Ground-state energy of soft matter in 3 dimensions with the double-Gaussian potential exp(−r²) − 0.5 exp(−2r²)

Identical classical particles lie in 3 dimensions at mean density 1, with the pair energy v(r) = exp(−r²) − 0.5 exp(−2r²). They may coincide. Bound e₀, the infimum of the energy per particle e over all periodic configurations, with any cell and any number of particles in it.

Bounds are rounded outwards (lower ones down, upper ones up). Unless stated otherwise, gaps come from the printed bounds.

Poisson summation gives, for any smooth and rapidly falling radial h,
e = [ĥ(0) − h(0)]/2 + ½ Σ n (v − h)(r) + ½ Σ m ĥ(k),
where n is the mean number of partners at distance r, m ≥ 0 is the Bragg intensity at |k| > 0 (1 for each reciprocal vector of a lattice), and transforms use exp(−2πik·x). The first term is Cohn and Kumar's bound if h ≤ v and ĥ ≥ 0. Numerically v̂(0) = 4.584, and v̂ dips to −0.043 at k = 0.70, so h = v isn't allowed. The bcc crystal has its first Bragg shell at 1.122, and putting that at the dip would take (1.122/0.70)³ = 4.1 particles per site.

The best trial crystal from a wider scan, and four of its rivals, with each pair on a site costing v(0) = 0.5. Both v and e use the unrounded r, and e covers all shells, with the tail bounded.
crystal | per site | first three r (n) on other sites | v(r) | e, at most
bcc | 5 | 1.866 (40), 2.154 (30), 3.047 (60) | 0.0303, 0.00960, 9.30×10⁻⁵ | 1.7529
bcc | 4 | 1.732 (32), 2 (24), 2.828 (48) | 0.0485, 0.0181, 0.000335 | 1.7535
fcc | 5 | 1.919 (60), 2.714 (30), 3.324 (120) | 0.0248, 0.000631, 1.59×10⁻⁵ | 1.7547
ideal hcp | 5 | 1.919 (60), 2.714 (30), 3.134 (10) | 0.0248, 0.000631, 5.41×10⁻⁵ | 1.7547
fcc | 4 | 1.782 (48), 2.52 (24), 3.086 (96) | 0.0409, 0.00175, 7.30×10⁻⁵ | 1.7569
Thick alternating slabs of two crystals do better: bcc with 5 per site (volume 0.97 per particle, e ≤ 1.8107) and bcc with 4 per site (volume 1.03 per particle, e ≤ 1.6917). The lever rule gives them 1/2 and 1/2 of the particles, so e₀ ≤ 1.7512.

A certificate of degree 3. With x = 0.4πr² and y = πk²/0.4, the transform takes x, x², x³ times e⁻ˣ to 1.5 − y, 3.75 − 5y + y², 13.125 − 26.25y + 10.5y² − y³ times 0.4^(−3/2) e⁻ʸ. So
h = (0.4996 + 0.1487x + 0.09738x² − 0.00745x³) e⁻ˣ has
ĥ = 0.4^(−3/2) (0.99004375 − 0.4400375y + 0.019155y² + 0.00745y³) e⁻ʸ.
Interval arithmetic proves h ≤ v and ĥ ≥ 0. It's nearly tight at r = 0 (v = 0.5000, h = 0.4996), r = 1.98 (v = 0.01964, h = 0.01961) and k = 0.69 (ĥ = 0.00018). With ĥ(0) = 3.9135 it gives e₀ ≥ 1.706.

Higher degrees, verified in the same way, with the best of five widths. Gaps are relative to the correlation energy, 0.5408, by which the upper bound undercuts the 2.292 of uncorrelated particles. The shells (uncertified) are the first with a weight over 0.001 in the relaxed optimum, the cheapest n, m ≥ 0 that obey Poisson's formula to that degree. No configuration need have them.
degree | x/πr² | r (n) | k (m) | lower bound | gap | seconds (for that width)
3 | 0.4 | 0 (3.88), 1.98 (75.3) | 0.686 (15) | 1.7096 | 7.7% | 0.07
7 | 0.4 | 0 (3.63), 1.907 (62.9), 3.229 (173) | 0.686 (13.6), 1.156 (34.8) | 1.7267 | 4.5% | 0.1
15 | 0.5 | 0 (3.6), 1.9 (61.7), 3.119 (118) | 0.686 (13.4), 1.127 (25.4) | 1.7285 | 4.2% | 0.2
27 | 0.5 | 0 (3.61), 1.9 (61.7), 3.112 (115) | 0.686 (13.4), 1.124 (24.9) | 1.7286 | 4.2% | 0.3
41 | 0.8 | 0 (3.61), 1.9 (61.7), 3.113 (115) | 0.686 (13.4), 1.124 (24.9) | 1.7286 | 4.2% | 0.6
So 1.7286 ≤ e₀ ≤ 1.7512.

The gap, from unrounded values, shell by shell in the best trial state (within a slab, m is multiplied by its density):
crystal, per site | shell | n or m | share of gap
bcc, 5 | r = 0 | 4 | under 0.1%
bcc, 5 | r = 1.847 | 40 | 3.2%
bcc, 5 | k = 0.663 | 12.4 | 9.9%
bcc, 5 | k = 0.938 | 6.19 | 14.1%
bcc, 4 | r = 0 | 3 | under 0.1%
bcc, 4 | r = 1.749 | 32 | 26.8%
bcc, 4 | k = 0.7 | 11.7 | 2.3%
bcc, 4 | k = 0.99 | 5.83 | 5.8%
The density difference between the slabs, which is intensity near k = 0, supplies 7.9%. Farther shells supply 30.0%.

The last h also proves e₀ ≥ 1.9786ρ − 0.25 at every density ρ. If no two particles are closer than r₀, h ≤ v is only needed beyond it, and degree 41 gives e ≥ 1.7303 for r₀ = 0.05, e ≥ 1.7354 for r₀ = 0.1 and e ≥ 1.7569 for r₀ = 0.2. So no configuration that keeps all particles 0.2 apart can reach e₀.